Bosons with three-body repulsion on the fishbone chain at filling 1

Each site of the infinite fishbone chain (a backbone of A sites, each with two B sites hanging from it) holds any number of bosons, n = b†b. An A site (1/3 of all) has 2 backbone bonds and 2 side bonds, and a B site has 1 side bond.
H = −Σ_backbone K_ij − ½ Σ_side K_ij + Σ u_i, with K_ij = b_i†b_j + h.c. and u = ¾n(n − 1) + n(n − 1)(n − 2).
Bound e, the lowest energy per site at mean density ⟨n⟩ = 1.

Bounds and percentage ranges are rounded outwards (lower ends down, upper ends up). Gaps and other percentages come from the printed numbers.

Anderson's bound writes H as a sum of overlapping cluster Hamiltonians h, each at least its lowest level. Single bonds need no chemical potential here. Each h conserves N = Σ n, so small N can be diagonalized (levels at or near the minimum are rounded down, to certified floors). For the tail of large N, h is bounded by a sum of one-site floors, since ±K_ij ≤ n_i + n_j.
A backbone bond has h = −K₁₂ + (1/3)(u₁ + u₂). On |1, 1⟩, |2, 0⟩ (symmetrized) it is [0, −2; −2, 1/2]. For N = 0…4 the lowest levels are 0, −1, −1.766, −2.0414, −1.541. For whole n the floor is (1/3)n³ − 0.75n² − (7/12)n ≥ 2n − 5.5 on each end, so h ≥ 2N − 11, which is at least −1 from N = 5 on.
A side bond, from A to B, has h = −½K₁₂ + (1/6)u₁ + u₂. On |0, 2⟩, |1, 1⟩, |2, 0⟩ it is [3/2, −½√2, 0; −½√2, 0, −½√2; 0, −½√2, 1/4]. For N = 0…3 the lowest levels are 0, −0.5, −0.7328, −0.572. For whole n the floor is (1/6)n³ − 0.375n² − (7/24)n ≥ n − 2.75 on A and n³ − 2.25n² + 0.75n ≥ n − 1.5 on B, so h ≥ N − 4.25, which is at least −0.25 from N = 4 on.
So e ≥ 1/3 × (−2.0414) + 2/3 × (−0.7328) ≥ −1.169.

For the star of bonds around an A site, let h be 0.71u − 0.22n at the centre, plus the mean of 0.29u + 0.19n − K over its 2 backbone neighbours, plus the mean of 2u − 0.06n − K over its 2 side neighbours. For N = 0…10 the lowest levels are 0, −1.103, −1.916, −2.458, −2.807, −2.9859, −2.985, −2.765, −2.26, −1.397, −0.154. For whole n the floor is 0.71n³ − 1.5975n² − 1.3325n ≥ 0.9n − 5.175 on the centre, 0.145n³ − 0.32625n² − 0.22375n ≥ 0.9n − 2.3925 on each of 2 tips and n³ − 2.25n² + 0.72n ≥ 0.9n − 1.43 on each of 2 tips, so h ≥ 0.9N − 12.82, which is at least −2.92 from N = 11 on. The stars add up to H with u replaced by u − 0.03n, so e ≥ 0.03 + 1/3 × (−2.9859) ≥ −0.966.

Trial states bound e from above. The best Gutzwiller product of one-site states that was found has probabilities P(0), P(1), … ≈ 0.137, 0.465, 0.354, 0.043, 0.001, <0.001, … with |⟨b⟩| = 1.05 on A, and 0.257, 0.639, 0.103, 0.001, <0.001, … with |⟨b⟩| = 0.78 on B. From its unrounded amplitudes, on-site energy 0.448 and hopping −1.29 give e ≤ −0.842. Products of clusters of 2 and 1 sites, holding 1/2 of the backbone bonds, give −0.854. Matrix-product states of bond dimension 2, 4, 8 and 12 give −0.896, −0.903, −0.905 and −0.905.

In the table, a cluster's bonds first have equal weights within a class, each with its share of its ends. Then each u, n and bond gets its own weight. The chemical potential is optimized for every entry. Sectors up to the listed N are certified one by one, on symmetric states, which hold the lowest level by Perron–Frobenius. Gaps from the reweighted bounds to −0.905 are relative to T = 1.33, the size of the hopping energy in the matrix-product state.
clusters | sites | N ≤ | states in the largest sector | e ≥ (equal) | e ≥ (reweighted) | gap | seconds
bonds | 2, 2 | 24 | 25 | −1.167 | −1.136 | 17% | 0.2
stars | 5 | 13 | 756 | −0.970 | −0.966 | 4.6% | 0.5
sections 2 sites long | 6 | 15 | 2508 | −0.983 | −0.983 | 5.9% | 0.5

Once averaged over the lattice's symmetries, a state has the same ⟨n⟩, ⟨u⟩ and ⟨K⟩ throughout each class, and reweighting exploits that. The optimum of the equally weighted stars has these uncertified averages:
part | averages | its best share of the class's u or K
α: 1 A site of degree 4 | ⟨n⟩ = 1.33, ⟨u⟩ = 1.00 | 0.71
β: 2 A sites of degree 1 | ⟨n⟩ = 1.50, ⟨u⟩ = 1.23 | 0.29
γ: 2 B sites of degree 1 | ⟨n⟩ = 0.81, ⟨u⟩ = 0.12 | 1.00
2 backbone bonds α–β | ⟨K⟩ = 2.48 | 1.00
2 side bonds α–γ | ⟨K⟩ = 1.75 | 1.00
After reweighting, ⟨u⟩ = 1.04 on A sites, ⟨u⟩ = 0.13 on B sites, ⟨K⟩ = 2.42 on backbone bonds and ⟨K⟩ = 1.76 on side bonds. Leaving the weights of n or of u unoptimized gives −0.968 or −0.966. With all weights free, also making equivalent sites agree on every P(n) up to n = 4 gives −0.965. At the reweighted optimum (−0.966) the 5-site cluster has N = 5 and 6 with weights 0.26 and 0.74. Thus −0.965 ≤ e ≤ −0.905, and the Gutzwiller bound is too high by 4.7% to 9.3% of T.

With the hopping scaled by s, using reweighted stars:
s | e ≥ | Gutzwiller e ≤ | its largest |⟨b⟩|
1/4 | −0.099 | −0.054 | 0.81
1/2 | −0.334 | −0.263 | 0.94
3/4 | −0.631 | −0.534 | 1.00
5/4 | −1.327 | −1.176 | 1.09
3/2 | −1.708 | −1.530 | 1.13
2 | −2.498 | −2.284 | 1.18
As e is concave in s, the true hopping energy at s = 1 is at least (−2.498 + 0.905)/1 = −1.593 and at most (−0.905 + 0.334)/0.5 = −1.142.